14 spin-polarized electrons on Haldane's sphere at 2l = 39 with softened Coulomb repulsion

N = 14 spin-polarized electrons share the 40 orbitals of one Landau level on a sphere, a finite shell with l = 39/2. That is the value 2l = 3 N − 3 of Laughlin's ν = 1/3 state. With n_m the number of pairs of angular momentum 2l − m (m odd), and Haldane's pseudopotentials V_m as coefficients,
H = 0.3965 n₁ + 0.2753 n₃ + 0.2241 n₅ + 0.1949 n₇ + 0.1758 n₉ + 0.1622 n₁₁ + 0.152 n₁₃ + 0.144 n₁₅ + 0.1377 n₁₇ + 0.1326 n₁₉ + 0.1284 n₂₁ + 0.125 n₂₃ + 0.1222 n₂₅ + 0.1199 n₂₇ + 0.118 n₂₉ + 0.1166 n₃₁ + 0.1154 n₃₃ + 0.1146 n₃₅ + 0.1141 n₃₇ + 0.1139 n₃₉.
These are the rounded values for 1/√(r² + 1) (in units of e²/εℓ) in the n = 0 Landau level, with r the chord in magnetic lengths ℓ and radius √(39/2). There is no neutralizing background. Bound the ground-state energy E.

Bounds are rounded outwards (lower ones down, upper ones up), and the certificate's constant down. Gaps come from the printed numbers.

The 20 numbers n_m ≥ 0 sum to 91. Spread evenly over the pair states they give 17.333, the mean energy of all 2.3×10¹⁰ states. The occupations 1000000011111100000000000011111100000001 of the L_z orbitals give E ≤ 16.291. An unrestricted determinant (0.3 s) gives E ≤ 16.103. Gaps to the best upper bound are given as shares of the 1.230 gained below that mean.

Minimizing ⟨H⟩ over mean n_m, under conditions that every state obeys, bounds E from below. The rank-k density multipole has the square G_k = 14 + 2 Σ R_k(m) n_m ≥ 0, where the 6j symbol in R_k(m) = 40(−1)^m{39/2 39/2 39−m; 39/2 39/2 k} makes it a polynomial in x = (39 − m)(40 − m)/799.5 − 1: R₁ = x, R₂ = (1599 x² + 2 x − 533)/1064.
With G₁ alone, the minimum 14.135 has n₁₁ ≈ 29.78 and n₁₃ ≈ 61.22, where R₁ ≈ 0.016, −0.122 and G₁ = 0. Dually, with rounded multipliers, every V_m ≥ 0.1610 + 0.0741 R₁, and Σ R_k n_m ≥ −7, so E ≥ 91·0.1610 − 7·0.0741 ≥ 14.132.
With G₁ and G₂ alone, the minimum 15.090 has n₇ ≈ 23.89, n₉ ≈ 45.09 and n₃₉ ≈ 22.02, where R₂ ≈ −0.346, −0.461, 1.000 and G₁ = G₂ = 0. Dually, again with rounded multipliers, every V_m ≥ 0.1758 + 0.0962 R₁ + 0.0342 R₂, so E ≥ 91·0.1758 − 7·0.1304 ≥ 15.085.
With G₁, …, G₃ alone, the minimum 15.580 has n₅ ≈ 27.02, n₇ ≈ 21.13, n₂₁ ≈ 14.73 and n₂₃ ≈ 28.11, where R₃ ≈ −0.443, −0.402, 0.392, 0.274 and G₁ = G₂ = G₃ = 0.
With G₁, …, G₄ alone, the minimum 15.703 has n₃ ≈ 2.05, n₅ ≈ 36.73, n₁₇ ≈ 29.66, n₁₉ ≈ 13.62 and n₃₉ ≈ 8.95, where R₄ ≈ −0.433, −0.282, −0.046, −0.245, 1.000 and G₁ = G₂ = G₃ = G₄ = 0.
Each row gives the bound, and the multipole that its minimum violates most, both from unrounded n_m.
conditions | E ≥ | gap | worst multipole | time
G_k, k ≤ 1 | 14.135 | 160% | G₂ = −74 | <1 ms
G_k, k ≤ 2 | 15.090 | 82% | G₃ = −71 | 1 ms
G_k, k ≤ 3 | 15.580 | 43% | G₄ = −36 | 2 ms
G_k, k ≤ 4 | 15.703 | 33% | G₁₁ = −25 | 2 ms
G_k, k ≤ 5 | 15.739 | 30% | G₈ = −10 | 3 ms
G_k, k ≤ 6 | 15.739 | 30% | G₈ = −10 | 4 ms
G_k, k ≤ 8 | 15.740 | 30% | G₉ = −13 | 5 ms
G_k, k ≤ 10 | 15.741 | 29% | G₁₆ = −11 | 7 ms
G_k, k ≤ 12 | 15.741 | 29% | G₁₆ = −11 | 9 ms
G_k, k ≤ 16 | 15.742 | 29% | G₁₇ = −2.4 | 10 ms
G_k, k ≤ 20 | 15.745 | 29% | G₃₁ = −0.63 | 30 ms
G_k, k ≤ 28 | 15.745 | 29% | G₃₁ = −0.63 | 80 ms
G_k, k ≤ 39 | 15.745 | 29% | all ≥ 0 | 0.1 s
Onsager's choice, subtracting the potential's own multipole expansion, gives 15.184 (gap 75%).

A rounded certificate for the full linear program subtracts
0.065 G₁ + 0.0385 G₂ + 0.0193 G₃ + 0.0074 G₄ + 0.0017 G₅ + 0.0003 G₁₆ + 0.0005 G₁₇ + 0.0007 G₁₈ + 0.0008 G₁₉ + 0.0004 G₂₀ + 0.0001 G₃₁
from H, leaving the constant −1.88580 and pair energies ≥ 0.19365. So E ≥ 91·0.19365 − 1.88580 ≥ 15.736. The best trial state's excess of 0.367 over that sits, by unrounded values, in n₁ (24%), G₂ (21%), G₃ (19%), G₁ (12%), G₄ (12%) and G₅ (3%), with the other 9% in smaller terms. The unrounded certificate, which isn't printed, proves the stronger 15.745.

For cubic O, O†O + OO† has no three-body part, so it constrains the n_m too. Its positivity for O = a†a†a† (T1: 54 blocks up to 7×7, 90 ms) leaves the bound as it is. Adding O = a†a†a (T2: 58 blocks up to 20×20, 0.3 s) gives 15.825 (gap 23%). In all, 15.825 ≤ E ≤ 16.103, with the lower bound from the run with T2, whose own certificate isn't printed.

The mean n_m for m ≤ 19 at each optimum, and the structure factor from all the unrounded n_m (uncertified):
m | x | spread evenly | linear program | + T1, T2 | best trial
1 | 0.85 | 8.98 | 0 | 0.00 | 2.38
3 | 0.67 | 8.52 | 5.79 | 12.25 | 9.97
5 | 0.49 | 8.05 | 28.26 | 12.61 | 12.35
7 | 0.32 | 7.58 | 2.72 | 8.05 | 8.01
9 | 0.16 | 7.12 | 0 | 5.27 | 4.73
11 | 0.02 | 6.65 | 0 | 5.07 | 4.97
13 | −0.12 | 6.18 | 3.89 | 5.98 | 6.73
15 | −0.25 | 5.72 | 19.97 | 6.75 | 7.62
17 | −0.37 | 5.25 | 7.28 | 6.70 | 6.99
19 | −0.47 | 4.78 | 4.77 | 5.94 | 5.56
G_k/14 for k = 1, …, 12, linear program: 0, 0, 0, 0, 0, 2.41, 3.34, 0, 0.03, 0.46, 1.28, 0.86.
+ T1, T2: 0.00, 0.01, 0.06, 0.18, 0.55, 1.74, 1.53, 1.23, 1.08, 1.00, 0.91, 0.82.
Best trial: 0.05, 0.14, 0.26, 0.41, 0.53, 1.45, 1.58, 0.81, 0.88, 0.88, 0.90, 0.85.

Adding ⟨H⟩ ≤ 16.103 and extremizing each quantity proves that every ground state has ⟨n₁⟩ ≤ 5.23, 0.74 ≤ ⟨n₃⟩ ≤ 19.70, 2.12 ≤ ⟨G₇⟩ ≤ 43.49 and G₁ ≤ 4.25. As L(L + 1) = 399.75 G₁, its angular momentum is L ≤ 40, out of a possible 182.